Hydrogen at the focus of a hard spheroid

Let r₁ and r₂ be the distances from z = −2 and z = 2 on the axis. An electron is kept to r₁ + r₂ < 20, with ψ = 0 on the boundary and H = −½∇² − 1/r₂, in atomic units. Enclose E, the lowest level with L_z = 2, in the 3D continuum.

Bounds are rounded outwards (lower ones down, upper ones up), as are the least and greatest ratios before they are added. Gaps come from the printed numbers.

Removing the wall gives E ≥ −1/18. The ball of radius 8 about the nucleus fits inside, so a local-energy bound in it gives E ≤ 0.04606. The ball of radius 12 contains the cavity, so a local-energy bound in it gives E ≥ −0.03126.

With ξ, η = (r₁ ± r₂)/4 and ψ = (x + iy)² f(ξ)g(η), 2r₁r₂(H − ε)ψ/ψ = α(ξ) + β(η), where
  αf = (1 − ξ²)f″ − 6ξf′ − (8εξ² + 4ξ)f,
  βg = (η² − 1)g″ + 6ηg′ + (8εη² − 4η)g.
For positive f and g that vanish at the wall, min α + min β ≥ 0 proves E ≥ ε, and max α + max β ≤ 0 proves E ≤ ε, since (H − ε)ψ/ψ then has one sign (Barta). Put ξ = 1 + 4t in f and η = 1 − 2t in g, with derivatives in t from now on. When a quotient's numerator and denominator are expanded in t^j(1 − t)^(n − j), it is a weighted mean of the ratios of their coefficients.

At ε = −0.01:
  αf = −(½t + t²)f″ − (1.5 + 6t)f′ − (3.92 + 15.36t − 1.28t²)f, and a finite α needs f″(1) = −5f′(1),
  f = (1 − t)(38 − 76t + 65t² − 28t³ + 5t⁴) = 38 − 114t + 141t² − 93t³ + 33t⁴ − 5t⁵,
  α = (22.04 + 5.24t − 24.3t² − 135.42t³ + 243.68t⁴ − 112.64t⁵ + 6.4t⁶)/(38 − 76t + 65t² − 28t³ + 5t⁴),
  with ratios 22.04/38 ≈ 0.580, 137.48/152 ≈ 0.904, 332.5/255 ≈ 1.304, 260.58/232 ≈ 1.123, 74.62/121 ≈ 0.617, 29.7/34 ≈ 0.874, 5/4 ≈ 1.250.
  βg = −(t − t²)g″ − (3 − 6t)g′ − (4.08 − 8.32t + 0.32t²)g,
  g = 11 − 13t + 6t² − t³,
  β = (−5.88 + 18.56t − 37.16t² + 34.16t³ − 10.24t⁴ + 0.32t⁵)/(11 − 13t + 6t² − t³),
  with ratios −5.88/11 ≈ −0.535, −10.84/42 ≈ −0.258, −21.72/64 ≈ −0.339, −24.76/49 ≈ −0.505, −8.56/19 ≈ −0.451, −0.24/3 ≈ −0.080.
Since 0.58 − 0.54 > 0, E ≥ −0.01.

At ε = 0.01:
  αf = −(½t + t²)f″ − (1.5 + 6t)f′ − (4.08 + 16.64t + 1.28t²)f,
  f = (1 − t)(30 − 49t + 31t² − 9t³ + t⁴) = 30 − 79t + 80t² − 40t³ + 10t⁴ − t⁵,
  α = (−3.9 − 26.78t + 102.98t² − 123.9t³ + 56t⁴ − 5.12t⁵ − 1.28t⁶)/(30 − 49t + 31t² − 9t³ + t⁴),
  with ratios −3.9/30 ≈ −0.130, −50.18/131 ≈ −0.383, −89.42/236 ≈ −0.379, −57.78/225 ≈ −0.257, −24.12/120 ≈ −0.201, −10.2/34 ≈ −0.300, −2/4 ≈ −0.500.
  βg = −(t − t²)g″ − (3 − 6t)g′ − (3.92 − 7.68t − 0.32t²)g,
  g = 7 − 7t + 2t²,
  β = (−6.44 + 23.2t − 31.36t² + 13.12t³ + 0.64t⁴)/(7 − 7t + 2t²),
  with ratios −6.44/7 ≈ −0.920, −2.56/21 ≈ −0.122, −0.4/23 ≈ −0.017, −5.76/11 ≈ −0.524, −0.84/2 ≈ −0.420.
Since −0.13 − 0.01 < 0, E ≤ 0.01.

Polynomials fitted to flatten α and β do better, and are checked exactly. Numerical solutions guide the fits and each ε. The ranges are taken at ε ≈ E, and gaps are relative to the free level's binding 1/18. Degrees 2, 3 and 4 gave no enclosure.
degree | range of α | range of β | lower | upper | relative gap | seconds
6 | 0.0050 | 2.2e-6 | −0.000581 | −0.000490 | 0.0016 | 0.1
8 | 1.3e-5 | 1.0e-9 | −0.00053080 | −0.00053058 | 4.0e-6 | 0.2
11 | 3.5e-10 | 3.0e-15 | −0.0005306903384 | −0.0005306903305 | 1.4e-10 | 0.2
α and β approach the separation constants 0.3719 and −0.3719 (uncertified).

Varying the wall's ξ:
wall's ξ | lower | upper
3.8 | 0.084930 | 0.084931
5 | −0.000531 | −0.000530
6.6 | −0.037501 | −0.037500
8.2 | −0.049413 | −0.049412